A Delsarte–Yudin test of the axes through an eigenspace embedding of the block graph of a Steiner system S(2, 3, 13) as a ground state of −ln r on ℝP¹¹

N = 26 undirected axes in ℝ¹² act as classical particles. Two at an angle θ have the distance r = sin θ. The energy E sums −ln r over all 325 pairs, and E₀ is its minimum. The candidate is the axes through the vertices of the block graph of a Steiner system S(2, 3, 13), which is distance-regular with intersection array {15, 6; 1, 9}, projected on the eigenspace 2 of its adjacency matrix and normalized.

Bounds are rounded outwards (lower ones down, upper ones up). Unlike other decimals, differences from a bound (also as percentages) use its printed value.

A vertex has 15, 10 others at graph distances 1, 2. The eigenvalue equation for the inner products t_i at distance i reads 15t₁ = 2, 1 + 8t₁ + 6t₂ = 2t₁, so they are 2/15, −3/10. Their squares sum to 13/6 over all vertices, which confirms the dimension 26/(13/6) = 12. For axes these inner products are squared.

With t = cos²θ, a pair has f(t) = −½ ln(1 − t). The zonal polynomials of ℝP¹¹ are P₁ = (12t − 1)/11, P₂ = (224t² − 84t + 3)/143, P₃ = (384t³ − 288t² + 48t − 1)/143, … Decimals are calculated from unrounded values, and then rounded.
t | partners n | f | P₁ | P₂ | P₃
4/225 | 15 | 0.00896885 | −59/825 | 6143/556875 | −0.0016471
9/100 | 10 | 0.0471553 | 2/275 | −12/625 | 1523/171875
So E/N = ½ Σ n f = 0.303043. The candidate's structure factors S_k = 1 + Σ n P_k are S₁ = 0, S₂ = 7228/7425, S₃ = 592462/556875, so it's a 1-design. Any configuration's S_k are sums of squares, and for h = Σ c_k P_k,
2E/N = 26c₀ − h(1) + Σ n (f − h) + Σ_(k≥1) c_k S_k.
A bound needs h ≤ f and c₁, c₂, … ≥ 0.

Interpolating f at its own 4/225, 4/225, 9/100, 9/100 gives Newton coefficients 0.00896885, 0.50905, 0.272579, 0.197143, and h = 0.0471962 + 0.571807 P₁ + 0.252602 P₂ + 0.0734153 P₃. It proves E₀/N ≥ 0.1410, and misses the candidate by (c₂S₂ + c₃S₃)/2 ≈ 0.162.

With S₁ = 0 the 25 partners have the mean t = 7/150, so Jensen's inequality suggests a tangent nearby. At t = 1/20, f = 0.0256466 and f′ = 0.526316, so the tangent is h = 0.0431905 + 0.482456 P₁. The slack f − h = (t − 1/20)² f⁽²⁾(ξ)/2 is nonnegative, like every derivative of f. Hence E₀/N ≥ (26c₀ − h(1))/2 ≈ (26 × 0.0431905 − 0.525647)/2, and
0.29865 ≤ E₀/N ≤ 0.30305.

These bounds differ by 0.00440, which is 1.5% of the 0.291 saved over random positions. Of the slack, 48.1% comes from t = 4/225 and 51.9% from t = 9/100. The candidate is not a ground state: numerical descent reaches a verified E/N ≤ 0.29952, which is below the candidate's E/N by 0.00352, or 80% of the gap. So 0.29865 ≤ E₀/N ≤ 0.29952.